Six spin-polarized electrons on Haldane's sphere at 2l = 25 with softened Coulomb repulsion

N = 6 spin-polarized electrons share the 26 orbitals of one Landau level on a sphere, a finite shell with l = 25/2. That is the value 2l = 5 N − 5 of Laughlin's ν = 1/5 state. With n_m the number of pairs of angular momentum 2l − m (m odd), and Haldane's pseudopotentials V_m as coefficients,
H = 0.2569 n₁ + 0.2164 n₃ + 0.1915 n₅ + 0.1748 n₇ + 0.1629 n₉ + 0.1542 n₁₁ + 0.1476 n₁₃ + 0.1425 n₁₅ + 0.1388 n₁₇ + 0.136 n₁₉ + 0.134 n₂₁ + 0.1328 n₂₃ + 0.1323 n₂₅.
These are the rounded values for 1/√(r² + 9) (in units of e²/εℓ) in the n = 0 Landau level, with r the chord in magnetic lengths ℓ and radius √(25/2). There is no neutralizing background. Bound the ground-state energy E.

Bounds are rounded outwards (lower ones down, upper ones up), and the certificate's constant down. Gaps come from the printed numbers.

The 13 numbers n_m ≥ 0 sum to 15. Spread evenly over the pair states they give 2.7372, the mean energy of all 230,230 states. The occupations 10000000000111100000000001 of the L_z orbitals give E ≤ 2.5581. An unrestricted determinant (0.2 s) gives E ≤ 2.5207. The best vector in 5,444 occupation states (0.4 s) gives E ≤ 2.4971. Gaps to the best upper bound are given as shares of the 0.2401 gained below that mean.

Minimizing ⟨H⟩ over mean n_m, under conditions that every state obeys, bounds E from below. The rank-k density multipole has the square G_k = 6 + 2 Σ R_k(m) n_m ≥ 0, where the 6j symbol in R_k(m) = 26(−1)^m{25/2 25/2 25−m; 25/2 25/2 k} makes it a polynomial in x = (25 − m)(26 − m)/337.5 − 1: R₁ = x, R₂ = (675 x² + 2 x − 225)/448.
With G₁ alone, the minimum 2.4392 has n₉ = 450/31 and n₁₁ = 15/31, where R₁ ≈ −0.194, −0.378 and G₁ = 0. Dually, with rounded multipliers, every V_m ≥ 0.1720 + 0.0474 R₁, and Σ R_k n_m ≥ −3, so E ≥ 15·0.1720 − 3·0.0474 ≥ 2.4378.
With G₁ and G₂ alone, the minimum 2.4850 has n₇ ≈ 11.17, n₉ ≈ 0.851 and n₂₅ ≈ 2.98, where R₂ ≈ −0.502, −0.446, 1.000 and G₁ = G₂ = 0. Dually, again with rounded multipliers, every V_m ≥ 0.1803 + 0.0608 R₁ + 0.0127 R₂, so E ≥ 15·0.1803 − 3·0.0735 ≥ 2.4840.
With G₁, …, G₃ alone, the minimum 2.4852 has n₇ ≈ 11.29, n₉ ≈ 0.659, n₂₃ ≈ 1.81 and n₂₅ ≈ 1.24, where R₃ ≈ −0.028, 0.270, −0.895, −1.000 and G₁ = G₂ = G₃ = 0.
Each row gives the bound, and the multipole that its minimum violates most, both from unrounded n_m.
conditions | E ≥ | gap | worst multipole | time
G_k, k ≤ 1 | 2.4392 | 24% | G₂ = −7.2 | <1 ms
G_k, k ≤ 2 | 2.4850 | 5.0% | G₁₇ = −6.2 | 1 ms
G_k, k ≤ 3 | 2.4852 | 5.0% | G₁₁ = −1.4 | 1 ms
G_k, k ≤ 4 | 2.4852 | 5.0% | G₁₁ = −1.4 | 1 ms
G_k, k ≤ 5 | 2.4852 | 5.0% | G₁₁ = −1.4 | 2 ms
G_k, k ≤ 6 | 2.4852 | 5.0% | G₁₁ = −1.4 | 2 ms
G_k, k ≤ 8 | 2.4852 | 5.0% | G₁₁ = −1.0 | 2 ms
G_k, k ≤ 10 | 2.4852 | 5.0% | G₁₁ = −1.0 | 3 ms
G_k, k ≤ 12 | 2.4853 | 4.9% | G₁₆ = −1.8 | 4 ms
G_k, k ≤ 16 | 2.4854 | 4.9% | G₁₇ = −0.75 | 5 ms
G_k, k ≤ 20 | 2.4856 | 4.8% | all ≥ 0 | 10 ms
Onsager's choice, subtracting the potential's own multipole expansion, gives 2.4511 (gap 19%).

A rounded certificate for the full linear program subtracts
0.0323 G₁ + 0.0076 G₂ + 0.0003 G₁₁ + 0.0003 G₁₆ + 0.0002 G₁₇
from H, leaving the constant −0.244200 and pair energies ≥ 0.181941. So E ≥ 15·0.181941 − 0.244200 ≥ 2.4849. The best trial state's excess of 0.0122 over that sits, by unrounded values, in G₂ (32%), G₁₁ (16%), n₁₁ (10%), G₁₆ (8%), n₁₃ (7%) and n₃ (5%), with the other 22% in smaller terms. The unrounded certificate, which isn't printed, proves the stronger 2.4856.

For cubic O, O†O + OO† has no three-body part, so it constrains the n_m too. Its positivity for O = a†a†a† (T1: 33 blocks up to 4×4, 80 ms) leaves the bound as it is. Adding O = a†a†a (T2: 37 blocks up to 13×13, 0.2 s) gives 2.4939 (gap 1.3%). In all, 2.4939 ≤ E ≤ 2.4971, with the lower bound from the run with T2, whose own certificate isn't printed.

The mean n_m for m ≤ 19 at each optimum, and the structure factor from all the unrounded n_m (uncertified):
m | x | spread evenly | linear program | + T1, T2 | best trial
1 | 0.78 | 2.26 | 0 | 0.00 | 0.0004
3 | 0.50 | 2.08 | 0 | 0.00 | 0.15
5 | 0.24 | 1.89 | 0.19 | 3.32 | 3.55
7 | 0.01 | 1.71 | 10.86 | 4.68 | 4.05
9 | −0.19 | 1.52 | 0.88 | 2.56 | 2.42
11 | −0.38 | 1.34 | 0 | 1.10 | 1.11
13 | −0.54 | 1.15 | 0 | 0.19 | 0.52
15 | −0.67 | 0.97 | 0 | 0.23 | 0.37
17 | −0.79 | 0.78 | 0 | 0.22 | 0.46
19 | −0.88 | 0.60 | 0 | 0.86 | 0.68
G_k/6 for k = 1, …, 12, linear program: 0, 0, 0.03, 3.32, 0.34, 0.53, 0.11, 2.49, 1.04, 0.67, 0, 1.46.
+ T1, T2: 0.00, 0.05, 0.42, 2.31, 0.88, 0.70, 0.78, 1.09, 1.12, 1.06, 1.04, 1.03.
Best trial: 0.00, 0.08, 0.49, 2.09, 0.98, 0.79, 0.75, 1.05, 1.09, 1.10, 1.07, 1.01.

Adding ⟨H⟩ ≤ 2.4971 and extremizing each quantity proves that every ground state has ⟨n₁⟩ ≤ 0.17, ⟨n₃⟩ ≤ 0.74, 8.65 ≤ ⟨G₄⟩ ≤ 15.86 and G₁ ≤ 0.0973. As L(L + 1) = 168.75 G₁, its angular momentum is L ≤ 3, out of a possible 60.